Energy bounds for the spin-1 transverse-field Ising chain with period-doubling bonds

An infinite chain has spins Sₙ of length 1 (ħ = 1). A bond of type A adds −SˣₙSˣₙ₊₁ to H, and one of type B adds −0.5 SˣₙSˣₙ₊₁. Each site adds −Sᶻₙ. The letters are those of the infinite word that A → AB, B → AA generates. Bound the ground-state energy per site, e.

Bounds are rounded outwards (lower ones down, upper ones up). Gaps come from the printed bounds.

The word begins ABAAABABABAAABAAABAAABAB. The letter counts transform by [[1, 2], [1, 0]], with leading eigenvalue 2, so A and B have frequencies 2/3 and 1/3. Counting longer words in the substituted ones gives theirs likewise. Share each term equally among the windows of three spins that hold it. H is the sum of the windows' operators, so e is at least the mean of their lowest levels.

bonds | frequency | operator | lowest level
AA | 1/3 | −0.5 Sˣ₁Sˣ₂ − 0.5 Sˣ₂Sˣ₃ − (1/3) Sᶻ₁ − (1/3) Sᶻ₂ − (1/3) Sᶻ₃ | −1.28960
AB | 1/3 | −0.5 Sˣ₁Sˣ₂ − 0.25 Sˣ₂Sˣ₃ − (1/3) Sᶻ₁ − (1/3) Sᶻ₂ − (1/3) Sᶻ₃ | −1.15522
BA | 1/3 | −0.25 Sˣ₁Sˣ₂ − 0.5 Sˣ₂Sˣ₃ − (1/3) Sᶻ₁ − (1/3) Sᶻ₂ − (1/3) Sᶻ₃ | −1.15522

So e ≥ −1.2001.

On four spins equal shares give −1.1888. Shares may depend on the word, if they still add up along the chain. These optimized and rounded ones do better:

bonds | frequency | operator | lowest level
AAA | 1/6 | −0.25 Sˣ₁Sˣ₂ − 0.5 Sˣ₂Sˣ₃ − 0.25 Sˣ₃Sˣ₄ − 0.15 Sᶻ₁ − 0.35 Sᶻ₂ − 0.35 Sᶻ₃ − 0.15 Sᶻ₄ | −1.2660
AAB | 1/6 | −0.25 Sˣ₁Sˣ₂ − 0.75 Sˣ₂Sˣ₃ − 0.25 Sˣ₃Sˣ₄ − 0.15 Sᶻ₁ − 0.5 Sᶻ₂ − 0.75 Sᶻ₃ − 0.1 Sᶻ₄ | −1.7429
ABA | 1/3 | 0 | 0
BAA | 1/6 | −0.25 Sˣ₁Sˣ₂ − 0.75 Sˣ₂Sˣ₃ − 0.25 Sˣ₃Sˣ₄ − 0.1 Sᶻ₁ − 0.75 Sᶻ₂ − 0.5 Sᶻ₃ − 0.15 Sᶻ₄ | −1.7429
BAB | 1/6 | −0.25 Sˣ₁Sˣ₂ − Sˣ₂Sˣ₃ − 0.25 Sˣ₃Sˣ₄ − 0.1 Sᶻ₁ − 0.9 Sᶻ₂ − 0.9 Sᶻ₃ − 0.1 Sᶻ₄ | −2.2387

So e ≥ −1.1651.

From above, cut the chain into blocks in symmetrized ground states, so that cut bonds average to zero. For example, open blocks have ground energies −2.136 for A, −2.032 for B, −4.538 for AAA, −4.375 for AAB, −4.338 for ABA and −4.227 for BAB. Optimized cuts give e ≤ −1.067 for blocks of up to 2 spins, −1.117 for 4, −1.124 for 6, −1.131 for 8 and −1.132 for 10. With up to six, the main blocks are ABAAA (38% of the spins), AAABA (38%) and AAA (17%). After 10 substitutions A and B become blocks of 1024 and 1024 spins that tile the chain with the frequencies of A and B. On them, matrix-product states of bond dimension 16 have energies of at most −1177.29 and −1177.29, so the mean energy over the mean length gives e ≤ −1.149.

In the optimized lower bounds below, each window may pass to the next any operator on their common spins, which can beat the shares printed above. A gap is the distance to −1.149, as a fraction of |e| ≈ 1.149.

spins | words | equal shares | gap | optimized | gap | time
3 | 3 | −1.2001 | 4.4% | −1.176 | 2.3% | 0.1 s
4 | 5 | −1.1888 | 3.5% | −1.163 | 1.2% | 0.5 s

Hence −1.163 ≤ e ≤ −1.149. The lower bound comes from the optimized windows of four spins in this table, by a separate certificate that is not printed.